Squares of differential operators for a quartic dispersion

(a) On the line, with p = −i d/dx, let H = p⁴ − p² + x⁴ − (1/2)x². Enclose E₀, the infimum of ⟨H⟩.
(b) As in (a), with H = p⁴ − p² + x⁴ − 2x².
(c) As in (a), with H = p⁴ − p² + x⁴ − 4x².

Bounds are rounded outwards (lower ones down, upper ones up). Gaps and percentages come from the rounded numbers as printed.

(a) H is real, so take ψ real. Products are reduced by parts: ∫fψψ′ = −½∫f′ψ², ∫fψ′ψ″ = −½∫f′ψ′² and ∫fψψ″ = ∫(½f″ψ² − fψ′²).

The squares
  ‖ψ″ + (5/8)ψ‖² = ⟨p⁴ − (5/4)p² + 25/64⟩
  ‖x²ψ − (3/8)ψ‖² = ⟨x⁴ − (3/4)x² + 9/64⟩
  (1/4)‖ψ′ + xψ‖² = ⟨(1/4)p² + (1/4)x² − 1/4⟩
add up to ⟨H + 9/32⟩, so E₀ ≥ −9/32 > −0.282.

Mixing xψ′ into the squares does better:
  ‖ψ″ + x²ψ + (7/5)xψ′ + (19/25)ψ‖² = ⟨p⁴ − (1/25)px²p − (73/25)p² + x⁴ − (67/25)x² + 946/625⟩
  (1/25)‖xψ′ + (2/5)ψ‖² = ⟨(1/25)px²p − 6/625⟩
  (48/25)‖ψ′ + (17/16)xψ‖² = ⟨(48/25)p² + (867/400)x² − 51/25⟩
  (1/80)‖xψ‖² = ⟨(1/80)x²⟩
These add up to ⟨H − 67/125⟩, so E₀ ≥ 67/125 = 0.536.

The state e^(−x²/2) has ⟨p⁴⟩ = 3/4, ⟨p²⟩ = 1/2, ⟨x⁴⟩ = 3/4 and ⟨x²⟩ = 1/2, so E₀ ≤ 3/4 − 1/2 + 3/4 − 1/4 = 3/4 = 0.75.

The state (1 − x²/7)e^(−x²/3) has ⟨p⁴⟩ = 1459/1929, ⟨p²⟩ = 1015/1929, ⟨x⁴⟩ = 6993/10288 and ⟨x²⟩ = 1245/2572, so E₀ ≤ 1459/1929 − 1015/1929 + 6993/10288 − 1245/5144 = 6871/10288 < 0.668.

So 0.536 ≤ E₀ ≤ 0.668, a gap of 14% of the height above the least value of H's Weyl symbol (0.940). Numerically (uncertified) E₀ ≈ 0.6275. On the same scale the lower bounds −0.282 and 0.536 miss it by 97% and 9.7%, and the upper bounds 0.750 and 0.668 by 13% and 4.3%.

(b) The squares
  ‖ψ″ + (1/2)ψ‖² = ⟨p⁴ − p² + 1/4⟩
  ‖x²ψ − ψ‖² = ⟨x⁴ − 2x² + 1⟩
add up to ⟨H + 5/4⟩, so E₀ ≥ −5/4 = −1.25.

Mixing xψ′ into the squares does better:
  ‖ψ″ + x²ψ + (7/5)xψ′ + (14/25)ψ‖² = ⟨p⁴ − (1/25)px²p − (63/25)p² + x⁴ − (77/25)x² + 956/625⟩
  (1/25)‖xψ′ + (2/5)ψ‖² = ⟨(1/25)px²p − 6/625⟩
  (38/25)‖ψ′ + (16/19)xψ‖² = ⟨(38/25)p² + (512/475)x² − 32/25⟩
  (1/475)‖xψ‖² = ⟨(1/475)x²⟩
These add up to ⟨H + 6/25⟩, so E₀ ≥ −6/25 = −0.24.

The state e^(−x²/2) has ⟨p⁴⟩ = 3/4, ⟨p²⟩ = 1/2, ⟨x⁴⟩ = 3/4 and ⟨x²⟩ = 1/2, so E₀ ≤ 3/4 − 1/2 + 3/4 − 1 = 0.

The state (1 + x²/2)e^(−3x²/4) has ⟨p⁴⟩ = 171/272, ⟨p²⟩ = 31/68, ⟨x⁴⟩ = 131/153 and ⟨x²⟩ = 29/51, so E₀ ≤ 171/272 − 31/68 + 131/153 − 58/51 = −265/2448 < −0.108.

So −0.240 ≤ E₀ ≤ −0.108, a gap of 12% of the height above the least value of H's Weyl symbol (1.08). Numerically (uncertified) E₀ ≈ −0.1657. On the same scale the lower bounds −1.250 and −0.240 miss it by 100% and 6.9%, and the upper bounds 0.000 and −0.108 by 15% and 5.3%.

(c) The squares
  ‖ψ″ + (1/2)ψ‖² = ⟨p⁴ − p² + 1/4⟩
  ‖x²ψ − 2ψ‖² = ⟨x⁴ − 4x² + 4⟩
add up to ⟨H + 17/4⟩, so E₀ ≥ −17/4 = −4.25.

Mixing xψ′ into the squares does better:
  ‖ψ″ + x²ψ + (7/5)xψ′ + (3/50)ψ‖² = ⟨p⁴ − (1/25)px²p − (38/25)p² + x⁴ − (102/25)x² + 4799/2500⟩
  (1/25)‖xψ′ − (1/10)ψ‖² = ⟨(1/25)px²p + 11/2500⟩
  (13/25)‖ψ′ + (5/13)xψ‖² = ⟨(13/25)p² + (1/13)x² − 1/5⟩
  (1/325)‖xψ‖² = ⟨(1/325)x²⟩
These add up to ⟨H + 431/250⟩, so E₀ ≥ −431/250 = −1.724.

The state e^(−x²/3) has ⟨p⁴⟩ = 1/3, ⟨p²⟩ = 1/3, ⟨x⁴⟩ = 27/16 and ⟨x²⟩ = 3/4, so E₀ ≤ 1/3 − 1/3 + 27/16 − 3 = −21/16 < −1.312.

The state (1 + x²/2)e^(−x²/2) has ⟨p⁴⟩ = 11/36, ⟨p²⟩ = 5/18, ⟨x⁴⟩ = 91/36 and ⟨x²⟩ = 55/54, so E₀ ≤ 11/36 − 5/18 + 91/36 − 110/27 = −41/27 < −1.518.

So −1.724 ≤ E₀ ≤ −1.518, a gap of 7.9% of the height above the least value of H's Weyl symbol (2.62). Numerically (uncertified) E₀ ≈ −1.6305. On the same scale the lower bounds −4.250 and −1.724 miss it by 100% and 3.6%, and the upper bounds −1.312 and −1.518 by 12% and 4.3%.